The transverse-field Ising model on a strip of 12 edge-sharing triangles, at Γ = 3

With Pauli matrices on 14 sites, H = C − Γ Σ Xᵢ and C = Σ J ZᵢZⱼ over 25 bonds:
J = −1 on the path 1–2–…–14, 1–3, 2–4, 3–5, 4–6, 5–7, 6–8, 7–9, 8–10, 9–11, 10–12, 11–13, 12–14
Bound the lowest energy E₀.

Bounds are rounded outwards (lower ones down, upper ones up), and the values g(b) are rounded down before they are summed. Errors come from the printed bounds.

C is least, −25, in 2 configurations, such as all up. So −25 − 14×3 = −67 ≤ E₀ ≤ −42, the energy with every X = 1. Give each site half of its bonds' energy, of size at most ½Σ|J|. Xᵢ anticommutes with that, so E₀ ≥ −2×√(3² + 1²) − 2×√(3² + 1.5²) − 10×√(3² + 2²) ≥ −49.089.

No off-diagonal element is positive, so E₀ ≥ min Hψ/ψ over configurations, for any ψ > 0 (Barta). Take ψ = r^(C/2) with r = 0.832. If flipping site i raises C by 2bᵢ, then Hψ/ψ = Σ g(bᵢ) with g(b) = −b/2 − 3×0.832ᵇ, which is at least −3.438 at b = 4, −3.228 at 3, −3.077 at 2, −2.996 at 1, −3 at 0, −3.106 at −1, −3.334 at −2, −3.709 at −3, −4.261 at −4. The worst configuration at 9 of the 19 values of C:
C | configurations | down spins of the worst | Hψ/ψ
−25 | 2 | {} | 10g(4) + 2g(3) + 2g(2) ≥ −46.99
−21 | 4 | {1} | 9g(4) + g(3) + 2g(2) + g(1) + g(−2) ≥ −46.654
−19 | 26 | {2} | 8g(4) + g(3) + 3g(2) + g(0) + g(−3) ≥ −46.672
−11 | 284 | {2,5} | 5g(4) + g(3) + 3g(2) + 3g(0) + g(−3) + g(−4) ≥ −46.619
−5 | 1312 | {1,4,7} | 3g(4) + g(3) + 3g(2) + 3g(0) + g(−1) + g(−2) + 2g(−4) ≥ −46.735
1 | 2670 | {2,3,6,9} | g(4) + g(3) + 3g(2) + 3g(0) + g(−1) + 3g(−2) + 2g(−4) ≥ −46.527
7 | 1132 | {3,6,9,12} | 2g(1) + 8g(0) + 4g(−4) ≥ −47.036
9 | 394 | {1,4,7,10,13} | 8g(0) + g(−1) + g(−2) + g(−3) + 3g(−4) ≥ −46.932
13 | 2 | {1,4,5,8,9,12,13} | 2g(−1) + 12g(−2) ≥ −46.22
The other 10 values of C give at least −46.788, so Barta's bound is E₀ ≥ −47.036.

The eigenvector certifies −44.89251 ≤ E₀ ≤ −44.89250. It has mean X ≈ 0.90, and weight ≈ 0.016 on the 2 minima of C. Optimized Barta and Rayleigh bounds, with sizes counted after symmetry, and errors from that upper end relative to the 2.8925 that it gains below −42:
  log ψ ∝ C (1 parameter): −47.007 (73%) and −44.797 (3.3%)
  a weight per bond (13 parameters): −46.907 (70%) and −44.800 (3.2%)
  + ZᵢZⱼ at distance 2 (24 parameters, 0.4 s): −45.896 (35%) and −44.880 (0.43%)
  + all ZᵢZⱼ (49 parameters, 0.8 s): −45.423 (18%) and −44.8881 (0.15%)
  + any function of each bᵢ (60 parameters, 2 s): −45.071 (6.2%) and −44.8916 (0.031%)
Minimizing ⟨H⟩ subject only to ⟨O†O⟩ ≥ 0 needs no enumeration. It gives −45.161 (9.3%; 154 moments) with O spanned by 1 and single Paulis and −45.161 (9.3%; 420 moments) with bond ZZ too.

The two simple lower bounds at other fields, each retuned:
Γ | anticommutation ≥ | r | Barta ≥ | E₀ ≤
0.25 | −25.26 | 0.43 | −25.22 | −25.13
1 | −28.80 | 0.629 | −27.86 | −27.09
10 | −142.31 | 0.9492 | −141.31 | −140.67